N-representability conditions along a potential curve: starting from 10 electrons in 7 orbitals of Ni(NH₃)S

We compare three geometries.
A. Ni(NH₃)S, linear at the metal. Its heavy atoms lie along y. Bond lengths in Å: Ni–S 1.99.
B. Ni(NH₃)S, linear at the metal, with its Ni–N bond stretched from 1.97 to 3.95 Å. Its heavy atoms lie along y. Bond lengths in Å: Ni–S 1.99.
C. Ni(NH₃)S, linear at the metal, with its Ni–N bond stretched from 1.97 to 4.80 Å. Its heavy atoms lie along y. Bond lengths in Å: Ni–S 1.99.

We keep 10 electrons in 7 atom-centred combinations of ROHF/def2-SVP orbitals of the triplet, and freeze the other 44. They are 1 = sp(S), 2 = s(Ni), 3 = sp(S→Ni), 4 = dxy(Ni), 5 = pz(S), 6 = px(S), 7 = dxz(Ni).

H = Σ h_pq E_pq + ½ Σ (pq|rs)(E_pq E_rs − δ_qr E_ps), where E_pq = a_p†a_q + b_p†b_q, and a and b annihilate up and down electrons. Our bounds are for this finite model, defined by these rounded integrals, with h_pq = h_qp, (pq|rs) = (qp|rs) = (rs|pq) and all others zero. Repulsion integrals under 3 were replaced by their mean field. All energies are in millihartree. H leaves out the nuclear repulsion and the frozen electrons' energy, which change with the geometry, so only the gaps can be compared between geometries. Each integral is given at A/B/C.
h11 = −3720/−3764/−3771, h22 = −2903/−2777/−2782, h33 = −4080/−4050/−4051, h44 = −4263/−4248/−4253, h55 = −3488/−3499/−3501, h66 = −3508/−3519/−3522, h77 = −4223/−4212/−4218, h12 = −36/−65/−67, h13 = −300/−321/−323, h23 = −345/−312/−310, h34 = −1/0/0, h46 = 26/25/25, h57 = 1/0/0
(11|11) = 569/564/563, (11|22) = 200/192/192, (11|33) = 398/406/407, (11|44) = 212/215/215, (11|55) = 436/440/441, (11|66) = 442/446/447, (11|77) = 208/210/210, (22|22) = 337/310/309, (22|33) = 287/265/264, (22|44) = 480/427/426, (22|55) = 232/219/219, (22|66) = 231/218/218, (22|77) = 478/426/425, (33|33) = 593/575/575, (33|44) = 347/346/345, (33|55) = 439/435/435, (33|66) = 442/438/438, (33|77) = 333/331/331, (44|44) = 973/967/967, (44|55) = 256/256/257, (44|66) = 258/258/258, (44|77) = 916/910/910, (55|55) = 451/452/452, (55|66) = 405/406/406, (55|77) = 252/252/252, (66|66) = 460/461/461, (66|77) = 251/251/251, (77|77) = 1011/1004/1004
(12|12) = 6/6/6, (13|13) = 23/32/33, (15|15) = 72/76/77, (16|16) = 73/78/78, (23|23) = 13/12/12, (24|24) = 12/10/10, (25|25) = 7/7/7, (26|26) = 6/6/6, (27|27) = 13/9/9, (34|34) = 4/4/4, (35|35) = 51/47/46, (36|36) = 51/47/46, (46|46) = 3/3/3, (47|47) = 38/38/38, (56|56) = 25/25/25
(11|12) = 31/33/33, (11|13) = −16/−25/−25, (11|23) = 3/0/0, (22|12) = −19/−17/−17, (22|13) = 12/16/17, (22|23) = 10/9/9, (22|46) = 5/4/4, (33|12) = 0/4/5, (33|13) = 44/51/52, (33|23) = 37/36/36, (33|46) = −12/−12/−12, (44|12) = −33/−30/−29, (44|13) = 15/24/25, (44|23) = 10/18/18, (44|46) = 25/24/24, (55|12) = 11/15/15, (55|13) = 26/25/25, (55|23) = 19/18/18, (55|46) = −5/−5/−5, (66|12) = 12/15/16, (66|13) = 26/25/25, (66|23) = 18/18/18, (66|46) = −6/−6/−6, (77|12) = −33/−30/−29, (77|13) = 14/22/23, (77|23) = 7/16/16, (77|46) = 23/22/22
(12|13) = −7/−8/−8, (13|23) = 4/6/7, (13|46) = 0/−3/−3, (14|16) = 3/0/0, (15|25) = 9/10/10, (15|35) = 33/32/32, (16|26) = 9/10/10, (16|34) = −4/−5/−5, (16|36) = 34/32/32, (23|46) = −4/−3/−3, (24|36) = −5/−5/−5, (25|35) = 9/9/9, (26|34) = −3/−3/−3, (26|36) = 9/8/8, (34|36) = −9/−9/−9, (35|47) = −3/−3/−3

We want one set of conditions that bounds the energy E of the lowest triplet well at all three geometries. Which are needed where? The variational 2-RDM (two-electron reduced density matrix) lower bound, or bootstrap, is a semidefinite program. Its unknowns are the one- and two-body moments (expectation values), and it minimizes ⟨H⟩ under conditions that the true state meets. The moments that it finds, the minimizer, need not be those of any state. They can be taken real, and averaged over spin rotations and the changes of orbitals' signs that leave H unchanged. For an open shell, averaging over rotations makes the program smaller but the bound weaker. We start with the sum rules ⟨N⟩ = 10, ⟨E_pq N⟩ = 10⟨E_pq⟩ and ⟨S²⟩ = 2, and with ⟨O†O⟩ ≥ 0 for every O that removes two electrons (the P condition), adds two (Q) or moves one (G). At each step we try further conditions, going on to larger ones, up to a limit, if none gains much. We shortlist them by their results, and from that list keep the cheapest that lowers the largest gap at least two thirds as much as the best.

For orbital 1, say, α1 = a1†a1, β1 = b1†b1, α1′ = 1 − α1, n1 = E11, m1 = 2 − n1, q1 = n1 − 1, S1 is its spin, and z1 and s1 project on zero and single occupation. Numbers are computed in floating point unless they are called proved. Proved bounds are rounded outwards. Unproved energies and gains can be off by 1 in their last digit, as we round them so that they add up. Working uses the printed numbers, an expectation value given without working uses the unrounded moments, and a 0 may be a small number rounded.

The upper bounds come from trial states. Their main configurations are given as the number of electrons in each orbital, with their weights rounded down.
At A, the lowest triplet eigenvector is at −21848.856, with 2022211 62.1%, 2112211 31.0%, 2202211 2.3%, 2111221 2.2%, 2021221 1.4%, 2201221 0.44%.
At B, the lowest triplet eigenvector is at −21853.782, with 2022211 55.9%, 2112211 34.4%, 2111221 3.7%, 2202211 2.6%, 2021221 1.6%, 2201221 0.87%.
At C, the lowest triplet eigenvector is at −21885.107, with 2022211 55.1%, 2112211 35.1%, 2111221 3.7%, 2202211 2.7%, 2021221 1.6%, 2201221 0.90%.

Step 1. P, Q and G leave gaps of 1.683, 5.169 and 5.930.

We look at A. We show a few of the moments, rounded, in units of 10⁻⁴. We mostly pick ones that differ a lot from the trial state's, or that a test below depends on.
moment | meaning | trial state | minimizer
z4 | dxy(Ni) empty | 1 | 11
m4q7 | holes in dxy(Ni) times excess electrons in dxz(Ni) | 1 | 95
S2·S6 | spin correlation of s(Ni) and px(S) | −85 | −168
S2·S7 | spin correlation of s(Ni) and dxz(Ni) | 41 | 149
S3·S6 | spin correlation of sp(S→Ni) and px(S) | 83 | 161
E31 | an electron from sp(S) to sp(S→Ni) | 110 | 156
E64 | an electron from dxy(Ni) to px(S) | −1889 | −1967
Against the trial state, the minimizer changes the terms of H that move no electrons by +1.27. Among the others, it saves most on moving an electron from sp(S) to sp(S→Ni) (−1.53), then an electron from dxy(Ni) to px(S) (−0.94).

To find the numbered tests, we scan thousands of simple inequalities at the minimizer, and pick a few that it breaks, favouring short ones with a large estimated gain.

(1) X = m4 − q7, or 3 less the electrons in dxy(Ni) and dxz(Ni), takes integer values, so X² ≥ X.
⟨X⟩ = ⟨m4 − q7⟩ = 554 − 69 = 485
⟨X²⟩ = ⟨1 + m4 + 2 z4 − s7 − 2 m4q7⟩ = 10000 + 554 + 2(11) − 9931 − 2(95) = 455
⟨½X(X − 1)⟩ = ½(455) − ½(485) = −15, which is impossible. The trial state gives 1.1.

We look at B.
moment | meaning | trial state | minimizer
m4 | holes in dxy(Ni) | 682 | 2776
m1m4 | holes in sp(S) times holes in dxy(Ni) | 45 | 163
m4q7 | holes in dxy(Ni) times excess electrons in dxz(Ni) | 1 | 1379
S4·S6 | spin correlation of dxy(Ni) and px(S) | 0 | −942
E31 | an electron from sp(S) to sp(S→Ni) | 233 | 550
Against the trial state, the minimizer changes the terms of H that move no electrons by +9.07. Among the others, it saves most on moving an electron from sp(S) to sp(S→Ni) (−12.05), then an electron from dxy(Ni) to px(S) (−7.48).

(2) X = m4 − m1 − q7 takes integer values, so X² ≥ X.
⟨X⟩ = ⟨m4 − m1 − q7⟩ = 2776 − 158 − 1001 = 1617
⟨X²⟩ = ⟨1 + m1 + m4 + 2 z1 + 2 z4 − s7 − 2 m1m4 + 2 m1q7 − 2 m4q7⟩ = 10000 + 158 + 2776 + 2(11) + 2(10) − 8996 − 2(163) + 2(71) − 2(1379) = 1038
⟨½X(X − 1)⟩ = ½(1038) − ½(1617) = −289.5, which is impossible. The trial state gives 15.5.

We look at C.
moment | meaning | trial state | minimizer
m4 | holes in dxy(Ni) | 682 | 3176
m1q7 | holes in sp(S) times excess electrons in dxz(Ni) | 0 | 61
m4q7 | holes in dxy(Ni) times excess electrons in dxz(Ni) | 1 | 1678
S4·S6 | spin correlation of dxy(Ni) and px(S) | 0 | −1100
E31 | an electron from sp(S) to sp(S→Ni) | 270 | 615
Against the trial state, the minimizer changes the terms of H that move no electrons by +9.15. Among the others, it saves most on moving an electron from sp(S) to sp(S→Ni) (−12.94), then an electron from dxy(Ni) to px(S) (−8.37).

(3) X = m1 + m4 − q7, or 5 less the electrons in sp(S), dxy(Ni) and dxz(Ni), takes integer values, so X² ≥ X.
⟨X⟩ = ⟨m1 + m4 − q7⟩ = 171 + 3176 − 1246 = 2101
⟨X²⟩ = ⟨1 + m1 + m4 + 2 z1 + 2 z4 − s7 + 2 m1m4 − 2 m1q7 − 2 m4q7⟩ = 10000 + 171 + 3176 + 2(11) + 2(10) − 8750 + 2(156) − 2(61) − 2(1678) = 1473
⟨½X(X − 1)⟩ = ½(1473) − ½(2101) = −314, which is impossible. The trial state gives 51.

(4) X = α7 + β7 − α4′ − β4′ − α5′ takes integer values, so X(X − 1) ≥ 0.
⟨½X(X − 1)⟩ = ⟨α4′ + β4′ + α5′ + α4′β4′ + α4′α5′ + β4′α5′ − α4′α7 − β4′α7 − α4′β7 − β4′β7 − α5′α7 − α5′β7 + α7β7⟩ = 1588 + 1588 + 299 + 10 + 199 + 104 − 1089 − 1338 − 1338 − 1089 − 226 − 261 + 1248 = −305, which is impossible. The trial state gives 1.3.

Erdahl's T1 condition is ⟨O†O + OO†⟩ ≥ 0 for any sum O of products of three annihilators. The three-body terms cancel. T2 is like T1, but for products of a creator followed by two annihilators. T2′ extends T2 by letting each of its two squares add its own single annihilators, on any of the same orbitals, to O. Three sets in braces give the orbitals for each of O's three factors. Doublet or quartet limits O to that spin. We can ask that a few orbitals have a positive reduced density matrix, with only the electron numbers and spins that the other orbitals can complete. Its higher moments are new unknowns, shared with any other condition on those orbitals.
A condition's cost is its number of Lagrange multipliers: one for an equation or inequality, and r(r + 1)/2 for each spin block with r rows, which makes 3724 for P, Q and G. Its gain is the rise in the bound when we add it and solve again.
To search for good orbitals for a type of condition, we estimate the gains of many choices at one geometry, solve with up to three of the most promising, and list the best at that geometry. Other candidates may just take the orbitals of a numbered test. In all we solve with 20 conditions, and list 13.
condition | cost | gain at A | gain at B | gain at C | largest gap
(1) alone | 1 | 0.060 | 2.536 | 3.115 | 2.815
(2) alone | 1 | 0.000 | 1.395 | 1.784 | 4.146
(4) alone | 1 | 0.016 | 1.481 | 1.537 | 4.393
(3) alone | 1 | 0.000 | 0.948 | 1.272 | 4.658
density matrix of {4,7} | 14 | 0.060 | 2.536 | 3.115 | 2.815
T1 on {7}{2,3}{1,2,3} | 42 | 0.101 | 0.000 | 0.000 | 5.930
density matrix of {4,5,7} | 77 | 0.087 | 2.584 | 3.163 | 2.767
density matrix of {1,4,7} | 77 | 0.086 | 2.633 | 3.222 | 2.708
T2′ on {4,6,7}†{7}{4,7} | 126 | 0.000 | 0.562 | 0.638 | 5.292
density matrix of {2,4,6,7} | 427 | 0.674 | 3.583 | 4.256 | 1.674
doublet T1 on {4,6}{2,3,6}{1,2,3,4} | 435 | 0.015 | 0.462 | 0.463 | 5.467
doublet T1 on {4,6}{1,2,3,6}{2,3,4,6} | 465 | 0.015 | 0.463 | 0.464 | 5.466
T1 on {4,6}{1,2,3,6}{2,3,4,6} | 510 | 0.015 | 0.463 | 0.464 | 5.466
We keep (1) alone, and the gaps become 1.623, 2.633 and 2.815.

Step 2. The largest gap is at C.
moment | meaning | trial state | minimizer
q7 | excess electrons in dxz(Ni) | 1 | 280
s7 | dxz(Ni) singly occupied | 9999 | 9719
S2·S3 | spin correlation of s(Ni) and sp(S→Ni) | −2914 | −3043
S2·S7 | spin correlation of s(Ni) and dxz(Ni) | 45 | 224
E31 | an electron from sp(S) to sp(S→Ni) | 270 | 382

(5) This tests the spins and occupations of s(Ni), sp(S→Ni) and dxz(Ni) with the T1 operators u = a2a3b7, v = a2b3a7 and w = b2a3a7, writing (u,v) for ⟨u†v + vu†⟩.
(u,u) = ⟨α2α3β7 + α2′α3′β7′⟩ = ⟨1 − α2 − α3 − β7 + α2α3 + α2β7 + α3β7⟩ = 10000 − 2461 − 7608 − 5140 + 69 + 1187 + 3933 = −20, which is already impossible
(v,v) = ⟨α2β3α7 + α2′β3′α7′⟩ = ⟨1 − α2 − β3 − α7 + α2β3 + α2α7 + β3α7⟩ = 10000 − 2461 − 7608 − 5140 + 2098 + 1336 + 3933 = 2158
(w,w) = ⟨β2α3α7 + β2′α3′α7′⟩ = ⟨1 − β2 − α3 − α7 + β2α3 + β2α7 + α3α7⟩ = 10000 − 2461 − 7608 − 5140 + 2098 + 1187 + 3879 = 1955
(u,v) = ⟨−a3†b7†b3a7⟩ = −55
(u,w) = ⟨−a2†b7†b2a7⟩ = 149
(v,w) = ⟨−a2†b3†b2a3⟩ = −2029
For O = 2u − v − w, (O,O) = 4(−20) + 2158 + 1955 − 4(−55) − 4(149) + 2(−2029) = −401, which is impossible. The trial state gives 96.

(6) X = α2 + α3 + β7 − α1′ − 1 takes integer values, so X(X − 1) ≥ 0.
⟨½X(X − 1)⟩ = ⟨1 + 2 α1′ − α2 − α3 − β7 − α1′α2 − α1′α3 − α1′β7 + α2α3 + α2β7 + α3β7⟩ = 10000 + 2(52) − 2461 − 7608 − 5140 − 52 − 52 − 35 + 69 + 1187 + 3933 = −55, which is impossible. The trial state gives 3.6.

Braces limit O to some orbitals.
We solve with 12 conditions, and list 6.
condition | cost | gain at A | gain at B | gain at C | largest gap
(6) alone | 1 | 0.030 | 0.246 | 0.262 | 2.553
density matrix of {2,3,7} | 77 | 0.220 | 0.444 | 0.474 | 2.341
T1 on {1,2,3,7} | 220 | 0.162 | 0.474 | 0.509 | 2.306
T2′ on {1,2,3}†{7}{2,3} | 231 | 0.213 | 0.401 | 0.420 | 2.395
doublet T2 on {4,6,7}†{1,2}{2,3} | 231 | 0.224 | 0.513 | 0.550 | 2.265
density matrix of {2,3,6,7} | 427 | 0.426 | 0.749 | 0.790 | 2.025
We keep doublet T2 on {4,6,7}†{1,2}{2,3}, and the gaps become 1.399, 2.120 and 2.265.

Step 3. The largest gap is at C.
moment | meaning | trial state | minimizer
q7 | excess electrons in dxz(Ni) | 1 | 209
s7 | dxz(Ni) singly occupied | 9999 | 9791
z4 | dxy(Ni) empty | 1 | 17
m4q6 | holes in dxy(Ni) times excess electrons in px(S) | 679 | 865
E31 | an electron from sp(S) to sp(S→Ni) | 270 | 340

(7) X = m4 − q6, or 3 less the electrons in dxy(Ni) and px(S), takes integer values, so X² ≥ X.
⟨X⟩ = ⟨m4 − q6⟩ = 936 − 810 = 126
⟨X²⟩ = ⟨1 + m4 + 2 z4 − s6 − 2 m4q6⟩ = 10000 + 936 + 2(17) − 9189 − 2(865) = 51
⟨½X(X − 1)⟩ = ½(51) − ½(126) = −37.5, which is impossible. The trial state gives 0.9.

We solve with 9 conditions, and list 6.
condition | cost | gain at A | gain at B | gain at C | largest gap
(7) for every choice of orbitals | 21 | 0.001 | 0.019 | 0.021 | 2.244
T1 on {7}{2,3}{1,2,3} | 42 | 0.020 | 0.035 | 0.042 | 2.223
doublet T1 on {2,3}{5,7}{1,2,3,4} | 300 | 0.031 | 0.084 | 0.092 | 2.173
density matrix of {1,2,3,4} | 427 | 0.165 | 0.097 | 0.099 | 2.166
density matrix of {2,4,6,7} | 427 | 0.542 | 0.729 | 0.787 | 1.478
doublet T2 on {2,3,4,6}†{2,3}{5,7} | 528 | 0.080 | 0.133 | 0.131 | 2.134
We keep the density matrix of {2,4,6,7}, and the gaps become 0.857, 1.391 and 1.478.

Step 4. The largest gap is at C. The unit is now 10⁻⁵.
moment | meaning | trial state | minimizer
m5 | holes in pz(S) | 30 | 1004
S2·S3 | spin correlation of s(Ni) and sp(S→Ni) | −29144 | −29709
S2·S7 | spin correlation of s(Ni) and dxz(Ni) | 452 | 1195
E31 | an electron from sp(S) to sp(S→Ni) | 2703 | 3199
E32q7 | an electron from s(Ni) to sp(S→Ni), times excess electrons in dxz(Ni) | 2 | 928

(8) This tests the amplitude for moving an electron from s(Ni) to sp(S→Ni) with the T1 operators u = a2a7b7 and v = a3a7b7.
(u,u) = ⟨α2α7β7 + α2′α7′β7′⟩ = ⟨1 − α2 − α7 − β7 + α2α7 + α2β7 + α7β7⟩ = 107
(v,v) = ⟨α3α7β7 + α3′α7′β7′⟩ = ⟨1 − α3 − α7 − β7 + α3α7 + α3β7 + α7β7⟩ = 739
(u,v) = ⟨−a3†a2 + a3†a2α7 + a3†a2β7⟩ = 464
For O = 2u − v, (O,O) = 4(107) + 739 − 4(464) = −689, which is impossible. The trial state gives 18.2.

(9) X = α2 + α3 − α1′ − β6 takes integer values, so X(X − 1) ≥ 0.
⟨½X(X − 1)⟩ = ⟨α1′ + β6 − α1′α2 − α1′α3 + α1′β6 + α2α3 − α2β6 − α3β6⟩ = 465 + 53986 − 464 − 464 + 415 + 630 − 14510 − 40084 = −26, which is impossible. The trial state gives 26. Mixing in 26/52 ≈ 50% of the trial state would repair it, so alone it can close at most that much of the gap.

We solve with 32 conditions, and list 12. From a long list like this one we also drop some at random, but never the best of all at that geometry.
condition | cost | gain at A | gain at B | gain at C | largest gap
(9) alone | 1 | 0.000 | 0.009 | 0.011 | 1.467
(8) with any coefficients | 3 | 0.023 | 0.025 | 0.024 | 1.454
T1 on {2,3,7} | 37 | 0.023 | 0.025 | 0.024 | 1.454
density matrix of {2,3,6,7} | 427 | 0.365 | 0.490 | 0.535 | 0.943
T1 on {5,7}{2,3,7}{1,2,3,4} | 771 | 0.038 | 0.066 | 0.072 | 1.406
density matrices of {2,3,4,7} and {2,3,6,7} | 854 | 0.408 | 0.687 | 0.748 | 0.730
T1 on {2,3,4,5,7} | 875 | 0.030 | 0.044 | 0.045 | 1.433
T1 on {1,4,7}{2,3,7}{2,3,5,7} | 981 | 0.037 | 0.066 | 0.072 | 1.406
doublet T1 on {2,3,7}{3,5,7}{1,2,4,7} | 990 | 0.038 | 0.066 | 0.072 | 1.406
T2′ on {1,2,4,6,7}†{3}{2,3,4,7} | 1248 | 0.068 | 0.119 | 0.150 | 1.328
T1 on {1,2,3,4,5,7} | 2695 | 0.042 | 0.069 | 0.075 | 1.403
all of T1 | 6958 | 0.051 | 0.092 | 0.098 | 1.380
We keep the density matrix of {2,3,6,7}, and the gaps become 0.492, 0.901 and 0.943.

Step 5. The largest gap is at C. The unit is now 10⁻⁴.
moment | meaning | trial state | minimizer
m5 | holes in pz(S) | 3 | 47
q7 | excess electrons in dxz(Ni) | 1 | 59
s7 | dxz(Ni) singly occupied | 9999 | 9941
E31 | an electron from sp(S) to sp(S→Ni) | 270 | 309
E64 | an electron from dxy(Ni) to px(S) | −2274 | −2334

We solve with 9 conditions, and list 5.
condition | cost | gain at A | gain at B | gain at C | largest gap
density matrix of {1,2,3,6} | 427 | 0.224 | 0.326 | 0.313 | 0.630
T1 on {1,2,3,4,5,6} | 2695 | 0.012 | 0.008 | 0.006 | 0.937
doublet T2 on {2,3,5,7}†{3,4,6}{2,4,6,7} | 3240 | 0.010 | 0.030 | 0.031 | 0.912
doublet T1 | 6328 | 0.022 | 0.017 | 0.015 | 0.928
all of T1 | 6958 | 0.022 | 0.017 | 0.015 | 0.928
We keep the density matrix of {1,2,3,6}, and the gaps become 0.268, 0.575 and 0.630.

The non-parallelity error, the largest gap less the smallest, has gone from 4.247 to 0.362. For comparison, P, Q and G would leave 1.437, 4.598 and 5.358 with all of T1 at a cost of 6958, or 0.070, 0.957 and 1.261 with all of T2′ at a cost of 74781.

For the member of the multiplet with Sz = S, which S₊ annihilates, instead of the average over rotations, P, Q and G alone would cost 10675 and leave an energy gap of 0.821 at A, 1.713 at B and 1.869 at C.

For the conditions that we kept, the Lagrange multipliers write H as a constant plus terms with nonnegative expectation values (a sum-of-squares certificate, too long to print). Rounding them and the trial states, checking in exact arithmetic and rounding the result outwards proves −21849.125 ≤ E(A) ≤ −21848.856, −21854.357 ≤ E(B) ≤ −21853.782 and −21885.737 ≤ E(C) ≤ −21885.106.
Evaluating the certificate in the trial state shows where the remaining gap at C is, rounded so as to add up: 0.089 in Q, 0.253 in G, 0.228 in the density matrix of {2,4,6,7}, 0.043 in the density matrix of {2,3,6,7} and 0.017 in the density matrix of {1,2,3,6}. The other conditions have under 0.001 each.